Two-electron density-matrix bounds for quartet NiS⁺, (13e, 9o)

The bond length is set to 2.02 Å. H is the Coulomb Hamiltonian of 13 electrons in the 9 natural orbitals of a ⁴A₂ CASSCF/cc-pVDZ solution, with 15 inner orbitals (9 a₁, 3 b₁, 3 b₂) kept full. This finite model is defined by its integrals in double precision, and its lower bounds say nothing about the continuum.

Orbitals (C2v labels; main atomic weights):
1 (a₂): Ni 3dδ
2 (a₁): σ; S 3p 83%, Ni 4s 14%
3 (a₁): Ni 3dσ
4 (b₁), 5 (b₂): π; Ni 3d 70%, S 3p 29%
6 (b₁), 7 (b₂): π*; S 3p 69%, Ni 3d 29%
8 (a₁): Ni 3dδ
9 (a₁): σ*; Ni 4s 66%, S 3p 13%, non-valence 18%

The determinant Φ with occupations |222221110⟩ and unpaired spins up lies at −1904.0242 hartree. E is H's lowest quartet eigenvalue, in millihartree (mEh) from there, and −E will be called the correlation energy. How closely does each positivity condition bound E, and what does it forbid?

Energy bounds are rounded outwards (lower ones down, upper ones up). The gaps and percentages that follow come from the printed numbers, and are rounded down where marked ≥.

⟨H⟩ is linear in the one- and two-electron density matrices (the moments), so its minimum under conditions that every state obeys is a lower bound, here certified in interval arithmetic. The minimizing moments are called the optimum. With annihilators a, occupations n = a†a and their total N, ⟨B†B⟩ ≥ 0 for any linear combination B of monomials aa (D), a†a† (Q) or a†a (G). For aaa (T1) or a†aa (T2), the three-electron terms cancel in ⟨B†B + BB†⟩ ≥ 0. With S_z = S = 3/2, the sum rules are ⟨X(N↑ − 8)⟩ = ⟨X(N↓ − 5)⟩ = ⟨XS₊⟩ = 0 for X = 1 or a†a. They fix 28 ↑↑, 40 ↑↓ and 10 ↓↓ electron pairs, and 0, 4 and 6 hole pairs. The 1,279 distinct moments fill blocks of these sizes.
operators | A₁ | A₂ | B₁ | B₂
D, Q, ΔS_z = 0 | 25 | 16 | 20 | 20
D, Q, ΔS_z = ±1 | 8 | 8 | 10 | 10
G, ΔS_z = 0 | 50 | 32 | 40 | 40
G, ΔS_z = ±1 | 25 | 16 | 20 | 20
T1, ΔS_z = ±1/2 | 80 | 80 | 82 | 82
T1, ΔS_z = ±3/2 | 16 | 24 | 22 | 22
T2, ΔS_z = ±1/2 | 276 | 249 | 264 | 264
T2, ΔS_z = ±3/2 | 80 | 80 | 82 | 82

H couples Φ by V = 174 mEh to a function with occupations |222112210⟩ that lies Δ = 349 above it, so those two alone reach about Δ/2 − √(V² + Δ²/4) = −72. Full CI (264 ⁴A₂ functions) gives a state Ψ with the leading weights |222221110⟩ 0.774, |222112210⟩ 0.105, |221122120⟩ 0.025, |221211220⟩ 0.025, |221122111⟩ 0.011, |221211211⟩ 0.011 and occupations 1.987, 1.973, 1.909, 1.835, 1.835, 1.165, 1.165, 1.068, 0.063. Another quartet lies only about 4.0 mEh higher, so an optimum may resemble a mixture of states more than Ψ. Ψ proves E ≤ −118.654 and is numerically exact, so a lower bound's gap to that is its own slack. Among cheaper upper bounds, CISD (75 functions) gives −105.9, CISDT (197 functions) gives −116.2 and CISDTQ (258 functions) gives −118.654, with excitations counted by orbital occupations.

In the ladder, Pauli caps each spin orbital at one electron. An eigenvalue is the least value of a condition's mean square over B with coefficients of norm 1, and the last column has those below −10⁻⁵ of the next two conditions, at each optimum.
conditions | E ≥ | gap | gap over −E | seconds | eigenvalues
D | −14068 | 13949.346 | 11756% | 1.5 | Q −5.3, G −26
D+Pauli | −12337 | 12218.346 | 10297% | 1.6 | Q −1.0, G −10
DQ | −938 | 819.346 | 691% | 1.4 | G −1.2, T1 −0.50
DG | −164.0 | 45.346 | 38% | 2.2 | Q −0.14, T1 −0.13
DQG | −132.60 | 13.946 | 12% | 2.6 | T1 −0.060, T2 −0.073
DQG+T1 | −124.21 | 5.556 | 4.7% | 4.0 | T2 −0.012
DQG+T2 | −120.050 | 1.396 | 1.2% | 26 | T1 −0.012
DQG+T1+T2 | −119.373 | 0.719 | 0.61% | 27 | –

D alone lets orbital 3 [Ni 3dσ] hold 5.77 electrons, and Pauli closes 12% of the D gap.

The D+Pauli optimum violates Q, for example on orbitals 1, 8 [Ni 3dδ]. For B = a†₁↑a†₈↓, B†B = (1−n₁↑)(1−n₈↓) = 1 − n₁↑ − n₈↓ + n₁↑n₈↓ has the rounded mean 0.000 in Ψ, but −1.000 in that optimum. In all, Q closes 93% of the D+Pauli gap. Imposing this inequality alone gives E ≥ −12293, or 0.4% of the gain from Q. All of Q on these 2 orbitals gives E ≥ −12237, or 0.9% of that gain.

The DQ optimum violates G, for example on orbitals 1 [Ni 3dδ], 2 [σ] and 9 [σ*]. Take B₁ = a†₁↓a₉↓ and B₂ = a†₁↓a₂↓.
rounded mean of | Ψ | DQ
B₁†B₁ = (1−n₁↓)n₉↓ = n₉↓ − n₁↓n₉↓ | 0.000 | 0.030
B₂†B₂ = (1−n₁↓)n₂↓ = n₂↓ − n₁↓n₂↓ | 0.013 | −0.040
B₁†B₂ = (1 − n₁↓)a†₉↓a₂↓ | 0.001 | 0.379
The last column's −0.040 for B₂ is already impossible, and the cross term makes it worse. For B = B₁ − B₂, ⟨B†B⟩ = 0.030 − 0.040 − 2×0.379 = −0.768, against 0.011 in Ψ. In all, G closes 98% of the DQ gap. Imposing this 2×2 block alone gains next to nothing. All of G on these 3 orbitals gains next to nothing.

The DG optimum violates Q, for example on orbitals 1, 8 [Ni 3dδ]. For B = a†₁↓a†₈↓, B†B = (1−n₁↓)(1−n₈↓) = 1 − n₁↓ − n₈↓ + n₁↓n₈↓ has the rounded mean 0.000 in Ψ, but −0.081 in that optimum. In all, Q closes 69% of the DG gap. Imposing this inequality alone gives E ≥ −162.1, or 6.1% of the gain from Q. All of Q on these 2 orbitals gives E ≥ −158.4, or 18% of that gain.

The DQG optimum violates T1, for example on orbitals 3 [Ni 3dσ], 4, 5 [π], 6, 7 [π*] and 8 [Ni 3dδ]. Take B₁ = a₅↓a₄↓a₃↓, B₂ = a₈↓a₇↓a₄↓ and B₃ = a₈↓a₆↓a₅↓ (braces are anticommutators).
rounded mean of | Ψ | DQG
{B₁†, B₁} = n₃↓n₄↓n₅↓ + (1−n₃↓)(1−n₄↓)(1−n₅↓) = 1 − n₃↓ − n₄↓ − n₅↓ + n₃↓n₄↓ + n₃↓n₅↓ + n₄↓n₅↓ | 0.783 | 0.791
{B₂†, B₂} = n₄↓n₇↓n₈↓ + (1−n₄↓)(1−n₇↓)(1−n₈↓) | 0.043 | 0.027
{B₃†, B₃} = n₅↓n₆↓n₈↓ + (1−n₅↓)(1−n₆↓)(1−n₈↓) | 0.043 | 0.027
{B₁†, B₂} = −[n₄↓ + (1−n₄↓)]a†₃↓a†₅↓a₈↓a₇↓ = −a†₃↓a†₅↓a₈↓a₇↓ | 0.141 | 0.137
{B₁†, B₃} = [n₅↓ + (1−n₅↓)]a†₃↓a†₄↓a₈↓a₆↓ = a†₃↓a†₄↓a₈↓a₆↓ | −0.141 | −0.137
{B₂†, B₃} = [n₈↓ + (1−n₈↓)]a†₄↓a†₇↓a₆↓a₅↓ = a†₄↓a†₇↓a₆↓a₅↓ | −0.012 | 0.008
For B = B₁ − 2B₂ + 2B₃, the last column gives ⟨B†B + BB†⟩ = 0.791 + 4×0.027 + 4×0.027 − 4×0.137 − 4×0.137 − 8×0.008 = −0.153, against 0.095 in Ψ. In all, T1 closes 60% of the DQG gap. Imposing this 3×3 block alone gives E ≥ −132.32, or 3.3% of the gain from T1. All of T1 on these 6 orbitals gives E ≥ −132.16, or 5.2% of that gain.

The DQG optimum violates T2, for example on orbitals 3 [Ni 3dσ], 4, 5 [π], 6, 7 [π*] and 8 [Ni 3dδ]. Take B₁ = a†₄↓a₈↓a₇↓, B₂ = a†₆↓a₇↓a₃↓ and B₃ = a†₄↓a₅↓a₃↓.
rounded mean of | Ψ | DQG
{B₁†, B₁} = (1−n₄↓)n₇↓n₈↓ + n₄↓(1−n₇↓)(1−n₈↓) = n₄↓ − n₄↓n₇↓ − n₄↓n₈↓ + n₇↓n₈↓ | 0.791 | 0.775
{B₂†, B₂} = n₃↓(1−n₆↓)n₇↓ + (1−n₃↓)n₆↓(1−n₇↓) | 0.050 | 0.046
{B₃†, B₃} = n₃↓(1−n₄↓)n₅↓ + (1−n₃↓)n₄↓(1−n₅↓) | 0.050 | 0.026
{B₁†, B₂} = −[n₇↓ + (1−n₇↓)]a†₆↓a†₈↓a₄↓a₃↓ = −a†₆↓a†₈↓a₄↓a₃↓ | 0.141 | 0.137
{B₁†, B₃} = [(1−n₄↓) + n₄↓]a†₇↓a†₈↓a₅↓a₃↓ = a†₇↓a†₈↓a₅↓a₃↓ | −0.141 | −0.137
{B₂†, B₃} = [n₃↓ + (1−n₃↓)]a†₄↓a†₇↓a₆↓a₅↓ = a†₄↓a†₇↓a₆↓a₅↓ | −0.012 | 0.008
For B = B₁ − 2B₂ + 3B₃, the last column gives ⟨B†B + BB†⟩ = 0.775 + 4×0.046 + 9×0.026 − 4×0.137 − 6×0.137 − 12×0.008 = −0.273, against 0.175 in Ψ. In all, T2 closes 90% of the DQG gap. Imposing this 3×3 block alone gives E ≥ −132.52, or 0.6% of the gain from T2. All of T2 on these 6 orbitals gives E ≥ −131.87, or 5.8% of that gain.

The DQG+T1 optimum violates T2, for example on orbitals 1 [Ni 3dδ], 2 [σ] and 8 [Ni 3dδ]. For B = a†₂↑a₈↓a₁↓, {B†, B} = n₁↓(1−n₂↑)n₈↓ + (1−n₁↓)n₂↑(1−n₈↓) = n₂↑ − n₁↓n₂↑ + n₁↓n₈↓ − n₂↑n₈↓ has the mean 0.0006 in Ψ, but −0.0015 in that optimum. In all, T2 closes 87% of the DQG+T1 gap. Imposing this inequality alone gains next to nothing. All of T2 on these 3 orbitals gains next to nothing.

The optima's moments, here and above, are uncertified. In this selection, n with no arrow counts both spins, and S is an orbital's spin.
rounded mean of | Ψ | DQG+T1+T2 | DQG+T1 | DQG | DQ
n₁ | 1.987 | 1.972 | 1.933 | 1.905 | 1.598
n₂ | 1.973 | 1.967 | 1.939 | 1.917 | 1.401
n₃ | 1.909 | 1.898 | 1.862 | 1.863 | 1.231
n₄, n₅ | 1.835 | 1.834 | 1.839 | 1.816 | 1.628
n₆, n₇ | 1.165 | 1.167 | 1.173 | 1.174 | 1.473
n₈ | 1.068 | 1.096 | 1.166 | 1.266 | 1.493
n₉ | 0.063 | 0.065 | 0.078 | 0.071 | 1.075
a†₉↑a†₉↓a₂↓a₂↑ | −0.076 | −0.079 | −0.081 | −0.091 | −0.047
a†₉↑a†₉↓a₃↓a₃↑ | −0.037 | −0.038 | −0.061 | −0.063 | −0.118
a†₉↑a†₉↓a₁↓a₁↑ | −0.008 | −0.010 | −0.018 | −0.017 | −0.002
S₆·S₈ | 0.200 | 0.193 | 0.182 | 0.169 | 0.054
S₆·S₇ | 0.196 | 0.195 | 0.191 | 0.195 | 0.008

So −119.373 ≤ E ≤ −118.654. CISD provably holds at least 105.9/132.60 ≥ 79.8% of the correlation energy by DQG, and 105.9/119.373 ≥ 88.7% by DQG+T1+T2.